Which occupied and virtual blocks of T1 and T2 matter: 8 electrons in 7 orbitals of the molecule C=C1N=CO1 with its C4–H8 bond stretched to 1.45 Å

The molecule C₃H₃NO (SMILES C=C1N=CO1, with its heavy atoms numbered from the left), with its C4–H8 bond stretched from 1.07 to 1.45 Å. Bond lengths in Å: N–C4 1.29. We keep 8 electrons in 7 localized RHF/6-31G* orbitals, and freeze the other 28. Filled in the mean field: 1 = σ(N–C4), 2 = σ(C4–H8), 3 = p(O), 4 = π(N–C4). Empty: 5 = σ*(C4–H8), 6 = π*(N–C4), 7 = σ*(N–C4).

H = Σ h_pq E_pq + ½ Σ (pq|rs)(E_pq E_rs − δ_qr E_ps), where E_pq = a_p†a_q + b_p†b_q, and a and b annihilate up and down electrons. Our bounds are for this finite model, defined by these rounded integrals, with h_pq = h_qp, (pq|rs) = (qp|rs) = (rs|pq) and all others zero. Repulsion integrals under 12 were replaced by their mean field. All energies are in millihartree.
h11 = −4304, h22 = −3183, h33 = −3033, h44 = −3294, h55 = −2605, h66 = −3047, h77 = −2927, h12 = −80, h15 = 80, h17 = 80, h25 = −516, h27 = 93, h34 = −133, h36 = 116, h46 = 153, h57 = 32
(11|11) = 828, (11|22) = 376, (11|33) = 309, (11|44) = 570, (11|55) = 374, (11|66) = 530, (11|77) = 725, (22|22) = 602, (22|33) = 267, (22|44) = 323, (22|55) = 573, (22|66) = 392, (22|77) = 393, (33|33) = 725, (33|44) = 292, (33|55) = 268, (33|66) = 345, (33|77) = 316, (44|44) = 515, (44|55) = 315, (44|66) = 477, (44|77) = 541, (55|55) = 595, (55|66) = 379, (55|77) = 388, (66|66) = 506, (66|77) = 533, (77|77) = 697
(14|14) = 68, (15|15) = 15, (16|16) = 24, (17|17) = 162, (24|24) = 12, (25|25) = 162, (26|26) = 32, (27|27) = 21, (36|36) = 40, (46|46) = 134, (47|47) = 30, (56|56) = 21, (57|57) = 20, (67|67) = 39
(11|15) = −39, (11|17) = 38, (11|25) = 107, (11|27) = −40, (11|36) = −50, (11|46) = 25, (22|15) = 24, (22|17) = −73, (22|25) = 36, (22|27) = 18, (22|34) = 18, (22|36) = −28, (22|46) = −94, (33|15) = −14, (33|17) = −31, (33|25) = 55, (33|36) = 102, (33|46) = −44, (33|57) = 22, (44|15) = −23, (44|17) = 45, (44|25) = 78, (44|27) = −24, (44|36) = −45, (44|46) = 54, (55|15) = 22, (55|17) = −72, (55|27) = 17, (55|34) = 17, (55|36) = −25, (55|46) = −85, (55|57) = 13, (66|15) = −13, (66|25) = 108, (66|36) = −37, (66|46) = −15, (77|15) = −32, (77|17) = 34, (77|25) = 115, (77|27) = −26, (77|36) = −50, (77|46) = 21
(12|17) = −17, (12|25) = 16, (12|46) = −13, (14|26) = −20, (14|56) = −14, (14|67) = 45, (15|17) = −13, (15|46) = −13, (16|47) = 26, (17|25) = −36, (17|34) = −24, (17|46) = 112, (17|57) = −19, (24|26) = −19, (24|56) = −14, (25|36) = −12, (25|46) = −39, (25|57) = 13, (26|45) = −13, (26|56) = 24, (26|67) = −16, (27|46) = −12, (27|57) = 17, (34|46) = −29, (45|56) = −12, (46|57) = −15

We want the energy E of the lowest singlet to within 0.3, using only some blocks of the three-index conditions. A block takes each factor from one class of the mean field's orbitals: occupied (o), {1,2,3,4}; virtual (v), {5,6,7}. The variational 2-RDM (two-electron reduced density matrix) lower bound, or bootstrap, is a semidefinite program. Its unknowns are the one- and two-body moments (expectation values), and it minimizes ⟨H⟩ under conditions that the true state meets. The moments that it finds, the minimizer, need not be those of any state. They can be taken real, and averaged over spin rotations and the changes of orbitals' signs that leave H unchanged. We start with the sum rules ⟨N⟩ = 8, ⟨E_pq N⟩ = 8⟨E_pq⟩ and ⟨S²⟩ = 0, and with ⟨O†O⟩ ≥ 0 for every O that removes two electrons (the P condition), adds two (Q) or moves one (G). At each step we try further conditions, shortlist them, and from that list keep the cheapest that meets the target, or else the cheapest that gains at least two thirds as much as the best. A new block can be a matrix of its own, or share one with other blocks, which adds the entries between them. If it joins the last matrix that we kept, we count only the rise in cost.

For orbital 1, say, α1 = a1†a1, β1 = b1†b1, α1′ = 1 − α1, n1 = E11, m1 = 2 − n1, S1 is its spin, and z1 and d1 project on zero and double occupation. A configuration lists the number of electrons in each orbital. The upper bound comes from a trial state, here the lowest singlet eigenvector, at −16650.769. Its main configurations, with their weights rounded down, are 2222000 93.4%, 2220020 2.3%, 2022200 1.9%, 1221011 0.79%, 0222002 0.29%, 2121110 0.28%. Numbers are computed in floating point unless they are called proved. Proved bounds are rounded outwards. Unproved energies and gains can be off by 1 in their last digit, as we round them so that they add up. Working uses the printed numbers, an expectation value given without working uses the unrounded moments, and a 0 may be a small number rounded.

Step 1. P, Q and G give −16658.286, which leaves a gap of 7.517. We show a few of the moments, rounded, in units of 10⁻⁴. We mostly pick ones that differ a lot from the trial state's, or that a test below depends on.
moment | meaning | trial state | minimizer
z2 | σ(C4–H8) empty | 208 | 245
m2m4 | holes in σ(C4–H8) times holes in π(N–C4) | 64 | 265
m2n6 | holes in σ(C4–H8) times electrons in π*(N–C4) | 82 | 278
n5n6 | electrons in σ*(C4–H8) times electrons in π*(N–C4) | 67 | 251
E64² | a pair from π(N–C4) to π*(N–C4) | −3081 | −3290
E24E65 | electrons from π(N–C4) to σ(C4–H8) and from σ*(C4–H8) to π*(N–C4) | 325 | 514
E61E74 | electrons from σ(N–C4) to π*(N–C4) and from π(N–C4) to σ*(N–C4) | 165 | 8
Against the trial state, the minimizer changes the terms of H that move no electrons by +9.69. Among the others, it saves most on moving a pair from π(N–C4) to π*(N–C4) (−2.80), then two electrons from σ(N–C4) and π(N–C4) to π*(N–C4) and σ*(N–C4) (−2.42), then a pair from σ(C4–H8) to σ*(C4–H8) (−2.32).
With K = n5 + n6 + n7 electrons excited, ⟨K(K − 1)⟩/⟨K⟩ would be 1 for double excitations alone. It is 1.06 in the trial state and 1.56 in the minimizer, whose excitations come in larger bunches.

To find the numbered tests, we scan thousands of simple three-index inequalities at the minimizer, and pick a few that it breaks, favouring short ones with a large estimated gain.

Erdahl's T2 condition is ⟨O†O + OO†⟩ ≥ 0 for any sum O of products of a creator followed by two annihilators. The three-body terms cancel.
(1) This tests the amplitude for moving two electrons from π(N–C4) and σ*(C4–H8) to σ(C4–H8) and π*(N–C4) with the T2 operators u = E42a5 and v = E65a5, writing (u,v) for ⟨u†v + vu†⟩.
(u,u) = ⟨m2 − ½ m2m4 − ½ m2n5 + ½ m4n5 − 2 S2·S4⟩ = 503 − ½(265) − ½(985) + ½(231) − 2(−23) = 39.5
(v,v) = ⟨½ n6 + d5 − ½ n5n6⟩ = ½(795) + 241 − ½(251) = 513
(u,v) = ⟨½ E24E65⟩ = ½(514) = 257
For O = 2u − v, (O,O) = 4(39.5) + 513 − 4(257) = −357, which is impossible. The trial state gives 165.

(2) This tests the amplitude for moving two electrons from π(N–C4) and σ*(C4–H8) to σ(C4–H8) and π*(N–C4) with the T2 operators u = b2†a2a5 and v = b4†a2a6.
(u,u) = ⟨α2β2′α5 + α2′β2α5′⟩ = ⟨½ m2 − z2 + ⅔ S2·S5⟩ = ½(503) − 245 + ⅔(−4) ≈ 3.8
(v,v) = ⟨α2β4′α6 + α2′β4α6′⟩ = ⟨½ m2 − ¼ m2m4 − ¼ m2n6 + ¼ m4n6 + ⅓ S2·S4 + ⅓ S2·S6 + ⅓ S4·S6⟩ = ½(503) − ¼(265) − ¼(278) + ¼(1377) + ⅓(−23) + ⅓(14) + ⅓(−64) ≈ 436
(u,v) = ⟨−a6†b2†b4a5⟩ = ⟨−⅓ E24E65 − ⅙ E64E25⟩ = −⅓(514) − ⅙(−223) ≈ −134
For O = 4u + v, (O,O) = 16(3.8) + 436 + 8(−134) ≈ −575, which is impossible. The trial state gives 92.

T1 is like T2, but for products of three annihilators.
A condition's cost is its number of Lagrange multipliers: one for an equation or inequality, and r(r + 1)/2 for each spin block with r rows, which makes 3724 for P, Q and G. Its least eigenvalue is that of its matrix at the current minimizer, in the moments' units, with a row for each distinct product of operators. Its gain is the rise in the bound when we add it and solve again.
condition | cost | least eigenvalue | gain
T1 on ooo | 220 | 9376 | 0.000
T1 on oov | 1347 | −37 | 2.802
T1 on ovv | 744 | −54 | 1.968
T1 on vvv | 37 | 9370 | 0.000
T2 on o†oo | 2380 | −14 | 0.159
T2 on o†ov | 5832 | −62 | 2.611
T2 on o†vv | 744 | 9347 | 0.000
T2 on v†oo | 1347 | 9354 | 0.000
T2 on v†ov | 3294 | −42 | 2.447
T2 on v†vv | 423 | −15 | 0.082
We keep T1 on ovv, and the gap falls to 5.549.

Step 2.
moment | meaning | trial state | minimizer
d7 | σ*(N–C4) doubly occupied | 35 | 51
m2m4 | holes in σ(C4–H8) times holes in π(N–C4) | 64 | 229
n5n6 | electrons in σ*(C4–H8) times electrons in π*(N–C4) | 67 | 245
E54² | a pair from π(N–C4) to σ*(C4–H8) | 33 | 649
E61E74 | electrons from σ(N–C4) to π*(N–C4) and from π(N–C4) to σ*(N–C4) | 165 | 51
⟨K(K − 1)⟩/⟨K⟩ is 1.54, against 1.06 in the trial state.

(3) This tests the amplitude for moving a pair from π(N–C4) to π*(N–C4) with the T1 operators u = a2a5b5, v = a2a6b6 and w = a2a4b4.
(u,u) = ⟨α2α5β5 + α2′α5′β5′⟩ = ⟨½ m2 + d5 − ½ m2n5⟩ = 4
(v,v) = ⟨α2α6β6 + α2′α6′β6′⟩ = ⟨½ m2 + d6 − ½ m2n6⟩ = 446
(w,w) = ⟨α2α4β4 + α2′α4′β4′⟩ = ⟨1 − ½ m2 − m4 + z4 + ½ m2m4⟩ = 9437
(u,v) = ⟨a6†b6†b5a5⟩ = ⟨½ E65²⟩ = 11
(u,w) = ⟨a5†b5†b4a4⟩ = ⟨½ E54²⟩ = 324
(v,w) = ⟨a6†b6†b4a4⟩ = ⟨½ E64²⟩ = −1597
For O = 14u − 4v − w, (O,O) = 196(4) + 16(446) + 9437 − 112(11) − 28(324) + 8(−1597) = −5723, which is impossible. The trial state gives 2733.

(4) This tests the amplitude for moving an electron from σ(C4–H8) to σ*(N–C4) with the T2 operators u = b7†a6a7, v = b1†a1a6 and w = b7†a2a6.
(u,u) = ⟨α6α7β7′ + α6′α7′β7⟩ = ⟨½ n7 − d7 + ⅔ S6·S7⟩ = ½(176) − 51 + ⅔(−41) ≈ 9.7
(v,v) = ⟨α1β1′α6 + α1′β1α6′⟩ = ⟨½ m1 − z1 + ⅔ S1·S6⟩ = ½(180) − 43 + ⅔(22) ≈ 62
(w,w) = ⟨α2α6β7′ + α2′α6′β7⟩ = ⟨½ n6 − ¼ m2n6 + ¼ m2n7 − ¼ n6n7 + ⅓ S2·S6 + ⅓ S2·S7 + ⅓ S6·S7⟩ = ½(786) − ¼(227) + ¼(111) − ¼(135) + ⅓(−1) + ⅓(1) + ⅓(−41) ≈ 317
(u,v) = ⟨a1†b7†b1a7⟩ = ⟨−⅔ S1·S7⟩ = −⅔(−53) ≈ 35
(u,w) = ⟨−a7†a2α6 + a7†a2β7⟩ = ⟨½ E72n7 − ⅙ E72n6 + ⅙ E62E76⟩ = ½(−8) − ⅙(−187) + ⅙(130) ≈ 49
(v,w) = ⟨−a1†b7†b1a2⟩ = ⟨⅙ E72m1 − ⅓ E71E12⟩ = ⅙(−8) − ⅓(1) ≈ −1.7
For O = 8u − 4v − w, (O,O) = 64(9.7) + 16(62) + 317 − 64(35) − 16(49) + 8(−1.7) ≈ −1108, which is impossible. The trial state gives 433.

From here on we list a block on its own only if its least eigenvalue is negative, and among the six lowest for single blocks. We try only a few shared matrices: up to five that add a block to the last matrix that we kept and, from step 3, up to two that pair new blocks of the other type, T1 or T2. Where there are more to choose from, we compare their least eigenvalues, and favour low ones. We solve with 12 conditions, and list 8.
condition | cost | least eigenvalue | gain
T1 on oov | 1347 | −22 | 1.309
T2 on o†oo | 2380 | −2.1 | 0.009
T2 on o†ov | 5832 | −24 | 0.960
T2 on v†ov | 3294 | −16 | 0.916
T2 on v†vv | 423 | −4.4 | 0.029
T1 on ovv and ooo in one matrix | 988 | −44 | 1.711
T1 on ovv and oov in one matrix | 3291 | −33 | 2.560
T1 on ovv and vvv in one matrix | 337 | −10 | 0.236
We keep T1 on ovv and ooo in one matrix, and the gap falls to 3.838.

Step 3.
moment | meaning | trial state | minimizer
d7 | σ*(N–C4) doubly occupied | 35 | 48
m4n5 | holes in π(N–C4) times electrons in σ*(C4–H8) | 64 | 178
n5n7 | electrons in σ*(C4–H8) times electrons in σ*(N–C4) | 15 | 137
n6n7 | electrons in π*(N–C4) times electrons in σ*(N–C4) | 98 | 132
E71E64 | electrons from σ(N–C4) to σ*(N–C4) and from π(N–C4) to π*(N–C4) | −1620 | −1689
⟨K(K − 1)⟩/⟨K⟩ is 1.41, against 1.06 in the trial state.

(5) This tests the amplitude for moving a pair from π*(N–C4) to σ*(N–C4) with the T2 operators u = E61a7, v = E71a6 and w = E76a1.
(u,u) = ⟨n7 + ½ m1n6 − ½ m1n7 − ½ n6n7 − 2 S1·S6⟩ = 1
(v,v) = ⟨n6 − ½ m1n6 + ½ m1n7 − ½ n6n7 − 2 S1·S7⟩ = 870
(w,w) = ⟨n6 − ½ m1n6 + ½ m1n7 − ½ n6n7 − 2 S6·S7⟩ = 843
(u,v) = ⟨−½ E76²⟩ = −43
(u,w) = ⟨−½ E76²⟩ = −43
(v,w) = ⟨−½ n6 + ¼ m1n6 − ¼ m1n7 + ¼ n6n7 − S1·S6 + S1·S7 + S6·S7⟩ = −499
For O = 9u + v + w, (O,O) = 81(1) + 870 + 843 + 18(−43) + 18(−43) + 2(−499) = −752, which is impossible. The trial state gives 881.

(6) This tests the spins and occupations of σ(N–C4), π*(N–C4) and σ*(N–C4) with the T2 operators u = b7†a6a7 and v = b1†a1a6.
(u,u) = ⟨α6α7β7′ + α6′α7′β7⟩ = ⟨½ n7 − d7 + ⅔ S6·S7⟩ = ½(176) − 48 + ⅔(−41) ≈ 12.7
(v,v) = ⟨α1β1′α6 + α1′β1α6′⟩ = ⟨½ m1 − z1 + ⅔ S1·S6⟩ = ½(175) − 42 + ⅔(23) ≈ 61
(u,v) = ⟨a1†b7†b1a7⟩ = ⟨−⅔ S1·S7⟩ = −⅔(−54) = 36
For O = 3u − 2v, (O,O) = 9(12.7) + 4(61) − 12(36) ≈ −74, which is impossible. The trial state gives 45.

We solve with 12 conditions, and list 8.
condition | cost | least eigenvalue | gain
T1 on oov | 1347 | −15 | 0.591
T2 on o†oo | 2380 | −2.1 | 0.004
T2 on o†ov | 5832 | −8.3 | 0.252
T2 on v†ov | 3294 | −13 | 0.538
T1 on ovv, ooo and oov in one matrix | 4323 | −29 | 2.132
T1 on ovv, ooo and vvv in one matrix | 501 | −5.2 | 0.197
T2 on o†ov and v†ov in one matrix | 17766 | −22 | 1.515
T2 on v†ov and v†vv in one matrix | 5985 | −18 | 0.720
We keep T1 on ovv, ooo and oov in one matrix, and the gap falls to 1.706.

Step 4.
moment | meaning | trial state | minimizer
m1n5 | holes in σ(N–C4) times electrons in σ*(C4–H8) | 21 | 54
m2n7 | holes in σ(C4–H8) times electrons in σ*(N–C4) | 21 | 65
n5n7 | electrons in σ*(C4–H8) times electrons in σ*(N–C4) | 15 | 52
E64² | a pair from π(N–C4) to π*(N–C4) | −3081 | −3135
E71E64 | electrons from σ(N–C4) to σ*(N–C4) and from π(N–C4) to π*(N–C4) | −1620 | −1665
Against the trial state, the minimizer changes the terms of H that move no electrons by +3.71. Among the others, it saves most on moving two electrons from σ(N–C4) and π(N–C4) to π*(N–C4) and σ*(N–C4) (−1.24), then a pair from π(N–C4) to π*(N–C4) (−0.72), then a pair from σ(N–C4) to σ*(N–C4) (−0.69).

We solve with 10 conditions, and list 5.
condition | cost | least eigenvalue | gain
T2 on o†ov | 5832 | −1.5 | 0.046
T2 on v†ov | 3294 | −1.4 | 0.035
T1 on ovv, ooo, oov and vvv in one matrix | 903 | −5.6 | 0.247
T2 on v†oo and v†ov in one matrix | 8745 | −3.4 | 0.087
T2 on o†ov and v†ov in one matrix | 17766 | −3.4 | 0.171
The last addition has cut the gain of T2 on v†ov from 0.538 to 0.035. We keep T1 on ovv, ooo, oov and vvv in one matrix, and the gap falls to 1.459.

In one more step we solve with 8 conditions, but the one that we would keep narrows the gap by only 3%. We stop without it.

T2′ extends T2 by letting each of its two squares add its own single annihilators, on any of the same orbitals, to O.
These four additions cost 6958, and fall short of the target. For comparison, P, Q and G would leave 1.459 with all of T1 at a cost of 6958, or 0.178 with all of T2′ at a cost of 74781.

For the conditions that we kept, the Lagrange multipliers write H as a constant plus terms with nonnegative expectation values (a sum-of-squares certificate, too long to print). Rounding them and the trial state, checking in exact arithmetic and rounding the result outwards proves −16652.228 ≤ E ≤ −16650.768.
Evaluating the certificate in the trial state shows where the remaining gap is, rounded so as to add up: 0.006 in P, 0.083 in Q, 0.735 in G and 0.635 in T1 on ovv, ooo, oov and vvv in one matrix.